Gap of an XYZ ferromagnet at its factorizing field on the cubic lattice with a site on every edge

Spins ½ sit on the cubic lattice with a site on every edge (each corner site has 6 neighbours; each edge site has 2 neighbours). H sums a term h over the bonds: P + (1/2)Q, where P projects on 3|↑↑⟩ − 4|↓↓⟩ and Q on the singlet. Bound the least nonzero level Δ in the limit of large tori.

All bounds are rounded outwards (lower ones down, upper ones up). The percentage width comes from the printed bounds.

In Pauli matrices, h = 3/8 − (73/200)XX′ + (23/200)YY′ + (1/8)ZZ′ − (7/100)(Z + Z′). The two uniform products of |↑⟩ ± (√3/2)|↓⟩ have zero energy, and overlap by 1/7 per site.

Upper bounds. Call one ground state's spin 0 and the orthogonal spin 1. Then h gives 01 the energy 73/100 and 11 the energy 1/25, with amplitude 23/100 for 01 ↔ 10 and −2√3/25 for 01 ↔ 11. Waves of a few flips become orthogonal to both ground states on large tori. One flip spread evenly over all sites costs 3 × 24/25 = 72/25. The normalized uniform waves of one flip on corner sites, one flip on edge sites and two on bonds have the matrix [[219/50,23√3/50,−6√2/25], [23√3/50,73/50,−2√6/25], [−6√2/25,−2√6/25,221/50]], whose lowest level gives Δ ≤ 1.254. The best one-flip Bloch wave found gives Δ ≤ 1.257. Bloch waves of all configurations within 1, 2 moves of one flip (10, 46 per cell, 0.05 s) give 1.254, 1.253, and 99.8% of the best one's weight is on single flips. Allowing up to 4 moves gains nothing in the first 4 digits.

Lower bounds come from H² ≥ γH. In H², products of disjoint bonds are ≥ 0, and adjacent ones obey {h,h′} ≥ −c(h + h′), with c set by the worse parity sector of three spins:
on ↓↑↑, ↑↓↑, ↑↑↓, ↓↓↓: h + h′ = [[61,−25,0,−48], [−25,50,−25,0], [0,−25,61,−48], [−48,0,−48,128]]/100, {h,h′} = [[1800,−1525,2929,−4272], [−1525,1250,−1525,2400], [2929,−1525,1800,−4272], [−4272,2400,−4272,8192]]/10000, c = 0.1851 ≤ 0.186
Also (1/2)h ≤ h² ≤ h. So each bond is left with γ = 1/2 − 6 × 0.186 ≈ −0.62, which proves nothing.

Knabe's argument squares the star of bonds at each site, which counts each adjacent pair once and each h² twice. The star of 6 at corner sites has gap ≥ 0.641 and the star of 2 at edge sites has gap ≥ 0.551 (a root of 100x² − 211x + 86). Then each bond is left with γ = 0.641 + 0.551 − 1, and Δ ≥ 0.192.
The octagons of bonds have gap ≥ 0.999. Square each instead, with weight 1/4 so that no product is overcounted, correct the count of h², and pay c for the adjacent pairs left over. Then each bond is left with γ = 1 × 0.999 − 4 × 0.186, and Δ ≥ 0.255.

A semidefinite program instead splits H² − γH, sharing out its nearby products and each P and Q among clusters so that every cluster's operator is ≥ 0:
clusters added | shapes so far | unknown weights | Δ ≥ | seconds
three connected sites | 2 | 4 | fails (≈ −0.32) | 0.02
a site with its neighbours and all their mutual bonds | 3 | 7 | 0.524 | 0.1
loops of 8 sites | 4 | 15 | 1.06 | 0.7
all connected sets of 4 | 6 | 27 | 1.06 | 0.7
all connected sets of 5 | 12 | 72 | 1.215 | 0.9
Without the products of disjoint bonds, the last row would give 0.536.

So 1.215 ≤ Δ ≤ 1.253, a width of 3.0% of the upper bound.